Interstitial ordering on the NbO net, with V₁, V₂, V₃ and W

The infinite NbO net consists of the integer points (x, y, z) with one or two odd coordinates, with metric R² = x² + y² + z². Each site has an occupation n = 0 or 1, and H = Σ V nᵢnⱼ + Σ W nᵢnⱼnₖ, counting each pair once, with couplings labelled by symmetry class. The particles model guest atoms in the octahedral holes of a bcc metal, ignoring any lower symmetry of the host. W acts on every image of the equilateral triangle (1,0,0), (0,1,0), (0,0,1) (8/3 per site).

class | R² | example | pairs per site
1 | 1 | (1,0,0) to (1,1,0) | 2
2 | 2 | (1,0,0) to (0,1,0) | 4
3 | 3 | (1,1,0) to (0,0,1) | 4

Bound the least energy per site E₀ at each filling θ from 0 to 1, for (V₁, V₂, V₃, W) = (10, 4, 1, −3), (3, 1, 1, 1), (6, 2, 1, 1), (10, 1, 1, 3) and (12, 5, 3, −2).

With spatial averages θ = ⟨n⟩, P = ⟨nᵢnⱼ⟩ and T = ⟨nᵢnⱼnₖ⟩, the energy per site is E = 2V₁P₁ + 4V₂P₂ + 4V₃P₃ + (8/3)WT. An inequality that holds in every state of a small cluster can be averaged over all the cluster's symmetry images. That makes it a linear constraint on these moments in any configuration, periodic or not. Below, a, b, c, … are the values on a cluster's sites, in order, and brackets give the classes of their pairs. Coexisting domains of two structures attain the chord between their points (θ, E). Kanamori's method proves a chord to be E₀ by writing E minus the chord as a sum of nonnegative terms.

For (10, 4, 1, −3), E = 20P₁ + 16P₂ + 4P₃ − 8T. A search of periodic cells suggests these structures, with moments (θ, P₁, P₂, P₃, T):
I: the empty lattice; (0, 0, 0, 0, 0); E = 0
II: particles only at (0,1,0), with periods (2,0,0), (0,2,0), (0,0,2) (6-site cell); (1/6, 0, 0, 0, 0); E = 0
III: particles only where y + z ≡ 0 mod 2 (3-site cell); (1/3, 0, 0, 1/3, 0); E = 4/3
IV: particles only where x + y + z ≡ 0 mod 2 (6-site cell); (1/2, 0, 1/2, 0, 1/2); E = 4
V: vacancies only at (0,1,0), (0,0,1), with periods (2,0,0), (0,2,0), (0,0,2) (6-site cell); (2/3, 1/3, 1/2, 1/3, 1/2); E = 12
VI: the full lattice; (1, 1, 1, 1, 1); E = 32

On the equilateral triangle a (1,0,0), b (0,1,0), c (0,0,1) [all pairs in class 2; abc in T], ⟨ab(1−c) + ac(1−b) + bc(1−a)⟩ = 3P₂ − 3T, so L₁ = P₂ − T ≥ 0.
Chord I–II is exact, as E = 8L₁ + 20P₁ + 8P₂ + 4P₃ ≥ 0.
On the octahedron a (1,0,0), b (0,1,0), c (1,1,0), d (0,0,1), e (1,0,1), f (0,1,1) [ac, ae, bc, bf, de, df in class 1; ab, ad, bd, ce, cf, ef in 2; af, be, cd in 3], the integer N = a+b+c+d+e+f has ⟨N⟩ = 6θ and ⟨N²⟩ = 6θ + 12P₁ + 12P₂ + 6P₃, so (N−1)(N−2) ≥ 0 gives L₂ = 1 − 6θ + 6P₁ + 6P₂ + 3P₃ ≥ 0.
Chord II–III is exact, as E − (8θ − 4/3) = 8L₁ + (4/3)L₂ + 12P₁ ≥ 0.
On the tetrahedron a (1,0,0), b (0,1,0), c (1,1,0), d (1,0,1) [ac, ad, bc in 1; ab, cd in 2; bd in 3], N = a+b+c+d has ⟨N⟩ = 4θ and ⟨N²⟩ = 4θ + 6P₁ + 4P₂ + 2P₃, so (N−1)(N−2) ≥ 0 gives L₃ = 1 − 4θ + 3P₁ + 2P₂ + P₃ ≥ 0.
Chord III–IV is exact, as E − (16θ − 4) = 8L₁ + 4L₃ + 8P₁ ≥ 0.
On (1,0,0), (1,1,0) [in class 1], L₄ = ⟨(1−a)(1−b)⟩ = 1 − 2θ + P₁ ≥ 0.
On the sites of L₃, N = a+b+c+d has ⟨N⟩ = 4θ and ⟨N²⟩ = 4θ + 6P₁ + 4P₂ + 2P₃, so (N−2)(N−3) ≥ 0 gives L₅ = 3 − 8θ + 3P₁ + 2P₂ + P₃ ≥ 0.
Chord IV–V is exact, as E − (48θ − 20) = 8L₁ + 8L₄ + 4L₅ ≥ 0.
On (1,1,0), (0,0,1) [in class 3], L₆ = ⟨(1−a)(1−b)⟩ = 1 − 2θ + P₃ ≥ 0.
On the sites of L₁, L₇ = ⟨(1−a)(1−b)(1−c)⟩ = 1 − 3θ + 3P₂ − T ≥ 0.
Chord V–VI is exact, as E − (60θ − 28) = 4L₁ + 20L₄ + 4L₆ + 4L₇ ≥ 0.

So at chemical potential μ the ground state has θ = 1/6 for 0 < μ < 8, θ = 1/3 for 8 < μ < 16, θ = 1/2 for 16 < μ < 48 and θ = 2/3 for 48 < μ < 60. A linear program at fixed θ also bounds E₀, starting from the range that the one-site moment leaves each term alone (Fréchet's inequalities). The table gives its bound at the θ of II, III, IV and V as larger clusters are admitted, and the worst gap there, relative to the 5 by which IV beats a random arrangement with the same θ, which has E = 9.

θ | 1/6 | 1/3 | 1/2 | 2/3 | gap
each term alone (Fréchet) | −4/3 | −8/3 | −4 | 8 | 160%
plus L on ≤ 3 sites | 0 | 0 | 2 | 12 | 40%
plus L on ≤ 4 sites | 0 | 4/3 | 4 | 12 | 0
plus L on ≤ 6 sites | 0 | 4/3 | 4 | 12 | 0

For (3, 1, 1, 1), E = 6P₁ + 4P₂ + 4P₃ + (8/3)T. The candidates are:
I: θ = 0, E = 0
II: θ = 1/6, E = 0
VII: particles only at (1,0,0), (0,1,0), with periods (2,0,0), (0,2,0), (0,0,2) (6-site cell); (1/3, 0, 1/6, 0, 0); E = 2/3
VIII: particles only where z ≡ 0 mod 2 (6-site cell); (1/2, 1/3, 1/6, 0, 0); E = 8/3
IX: vacancies only at (0,0,1), (1,0,1), with periods (2,0,0), (0,2,0), (0,0,2) (6-site cell); (2/3, 1/2, 1/3, 1/3, 0); E = 17/3
X: vacancies only at (0,0,1), with periods (2,0,0), (0,2,0), (0,0,2) (6-site cell); (5/6, 2/3, 2/3, 2/3, 1/2); E = 32/3
VI: θ = 1, E = 50/3

Chord I–II is exact, as E = 6P₁ + 4P₂ + 4P₃ + (8/3)T ≥ 0.
Chord II–VII is exact, as E − (4θ − 2/3) = (2/3)L₂ + 2P₁ + 2P₃ + (8/3)T ≥ 0.
On the sites of L₂, N = a+b+c+d+e+f has ⟨N⟩ = 6θ and ⟨N²⟩ = 6θ + 12P₁ + 12P₂ + 6P₃, so (N−2)(N−3) ≥ 0 gives L₈ = 1 − 4θ + 2P₁ + 2P₂ + P₃ ≥ 0.
On the octahedron a (1,0,0), b (0,1,0), c (1,1,0), d (0,0,1), e (1,0,1), f (0,1,1), add these lines, whose means follow the arrows:
  −2(a + b + c + d + e + f) → −12θ
  ac + ae + bc + bf + de + df → 6P₁
  af + be + cd → 3P₃
  2(abd + cef) → 4T
Over 2⁶ states the least sum is −4, so L₉ = 4 − 12θ + 6P₁ + 3P₃ + 4T ≥ 0.
Chord VII–VIII is exact, as E − (12θ − 10/3) = 2L₈ + (1/3)L₉ + P₃ + (4/3)T ≥ 0.
Chord VIII–IX is exact, as E − (18θ − 19/3) = L₆ + (4/3)L₇ + L₉ ≥ 0.
On the sites of L₁, ⟨a(1−b)(1−c) + b(1−a)(1−c) + c(1−a)(1−b)⟩ = 3θ − 6P₂ + 3T, so L₁₀ = θ − 2P₂ + T ≥ 0.
On the sites of L₂, N = a+b+c+d+e+f has ⟨N⟩ = 6θ and ⟨N²⟩ = 6θ + 12P₁ + 12P₂ + 6P₃, so (N−4)(N−5) ≥ 0 gives L₁₁ = 10 − 24θ + 6P₁ + 6P₂ + 3P₃ ≥ 0.
Chord IX–X is exact, as E − (30θ − 43/3) = L₆ + (10/3)L₇ + 6L₁₀ + L₁₁ ≥ 0.
Chord X–VI is exact, as E − (36θ − 58/3) = 6L₄ + 4L₆ + (28/3)L₇ + 12L₁₀ ≥ 0.
So θ = 1/6 for 0 < μ < 4, θ = 1/3 for 4 < μ < 12, θ = 1/2 for 12 < μ < 18, θ = 2/3 for 18 < μ < 30 and θ = 5/6 for 30 < μ < 36.

For (6, 2, 1, 1), E = 12P₁ + 8P₂ + 4P₃ + (8/3)T. The candidates are:
I: θ = 0, E = 0
II: θ = 1/6, E = 0
III: θ = 1/3, E = 4/3
XI: particles only at (0,1,0), (0,0,1), (1,0,1), with periods (2,0,0), (0,2,0), (0,0,2) (6-site cell); (1/2, 1/6, 1/6, 1/3, 0); E = 14/3
XII: vacancies only where x + z ≡ 0 mod 2 (3-site cell); (2/3, 1/3, 1/3, 2/3, 0); E = 28/3
X: θ = 5/6, E = 52/3
VI: θ = 1, E = 80/3

Chord I–II is exact, as E = 12P₁ + 8P₂ + 4P₃ + (8/3)T ≥ 0.
Chord II–III is exact, as E − (8θ − 4/3) = (4/3)L₂ + 4P₁ + (8/3)T ≥ 0.
On the sites of L₉, add:
  −(a + b + c + d + e + f) → −6θ
  ac + ae + bc + bf + de + df → 6P₁
  abd + cef → 2T
Over 2⁶ states the least sum is −2, so L₁₂ = 1 − 3θ + 3P₁ + T ≥ 0.
Chord III–XI is exact, as E − (20θ − 16/3) = 4L₈ + (4/3)L₁₂ + (4/3)T ≥ 0.
On the sites of L₂, N = a+b+c+d+e+f has ⟨N⟩ = 6θ and ⟨N²⟩ = 6θ + 12P₁ + 12P₂ + 6P₃, so (N−3)(N−4) ≥ 0 gives L₁₃ = 2 − 6θ + 2P₁ + 2P₂ + P₃ ≥ 0.
Chord XI–XII is exact, as E − (28θ − 28/3) = (4/3)L₁₂ + 4L₁₃ + (4/3)T ≥ 0.
Chord XII–X is exact, as E − (48θ − 68/3) = 4L₄ + (16/3)L₇ + 8L₁₀ + (4/3)L₁₁ ≥ 0.
Chord X–VI is exact, as E − (56θ − 88/3) = 12L₄ + 4L₆ + (40/3)L₇ + 16L₁₀ ≥ 0.
So θ = 1/6 for 0 < μ < 8, θ = 1/3 for 8 < μ < 20, θ = 1/2 for 20 < μ < 28, θ = 2/3 for 28 < μ < 48 and θ = 5/6 for 48 < μ < 56.

For (10, 1, 1, 3), E = 20P₁ + 4P₂ + 4P₃ + 8T. The candidates are:
I: θ = 0, E = 0
II: θ = 1/6, E = 0
VII: θ = 1/3, E = 2/3
XI: θ = 1/2, E = 16/3
XII: θ = 2/3, E = 32/3
X: θ = 5/6, E = 68/3
VI: θ = 1, E = 36

Chord I–II is exact, as E = 20P₁ + 4P₂ + 4P₃ + 8T ≥ 0.
Chord II–VII is exact, as E − (4θ − 2/3) = (2/3)L₂ + 16P₁ + 2P₃ + 8T ≥ 0.
Chord VII–XI is exact, as E − (28θ − 26/3) = 2L₈ + (2/3)L₉ + 4L₁₂ + (4/3)T ≥ 0.
Chord XI–XII is exact, as E − (32θ − 32/3) = (2/3)L₉ + 4L₁₂ + 2L₁₃ + (4/3)T ≥ 0.
Chord XII–X is exact, as E − (72θ − 112/3) = 12L₄ + 12L₇ + 20L₁₀ + (4/3)L₁₁ ≥ 0.
Chord X–VI is exact, as E − (80θ − 44) = 20L₄ + 4L₆ + 20L₇ + 28L₁₀ ≥ 0.
So θ = 1/6 for 0 < μ < 4, θ = 1/3 for 4 < μ < 28, θ = 1/2 for 28 < μ < 32, θ = 2/3 for 32 < μ < 72 and θ = 5/6 for 72 < μ < 80.

For (12, 5, 3, −2), E = 24P₁ + 20P₂ + 12P₃ − (16/3)T. The candidates are:
I: θ = 0, E = 0
II: θ = 1/6, E = 0
VII: θ = 1/3, E = 10/3
IV: θ = 1/2, E = 22/3
V: θ = 2/3, E = 58/3
X: θ = 5/6, E = 104/3
VI: θ = 1, E = 152/3

Chord I–II is exact, as E = (16/3)L₁ + 24P₁ + (44/3)P₂ + 12P₃ ≥ 0.
On the sites of L₉, add:
  −(a + b + c + d + e + f) → −6θ
  ac + ae + bc + bf + de + df → 6P₁
  ab + ad + bd + ce + cf + ef → 6P₂
  af + be + cd → 3P₃
  −(abd + cef) → −2T
Over 2⁶ states the least sum is −1, so L₁₄ = 1 − 6θ + 6P₁ + 6P₂ + 3P₃ − 2T ≥ 0.
Chord II–VII is exact, as E − (20θ − 10/3) = (2/3)L₂ + (8/3)L₁₄ + 4P₁ + 2P₃ ≥ 0.
Chord VII–IV is exact, as E − (24θ − 14/3) = (1/3)L₉ + (10/3)L₁₄ + 2P₁ + P₃ ≥ 0.
Chord IV–V is exact, as E − (72θ − 86/3) = (16/3)L₁ + (28/3)L₄ + (14/3)L₆ + (22/3)L₁₃ ≥ 0.
Chord V–X is exact, as E − (92θ − 42) = 20L₄ + 10L₆ + (16/3)L₇ + (2/3)L₁₁ ≥ 0.
Chord X–VI is exact, as E − (96θ − 136/3) = 24L₄ + 12L₆ + (28/3)L₇ + 4L₁₀ ≥ 0.
So θ = 1/6 for 0 < μ < 20, θ = 1/3 for 20 < μ < 24, θ = 1/2 for 24 < μ < 72, θ = 2/3 for 72 < μ < 92 and θ = 5/6 for 92 < μ < 96.

The searches whose results were kept took 0.4 s, with candidate clusters and inequalities already listed.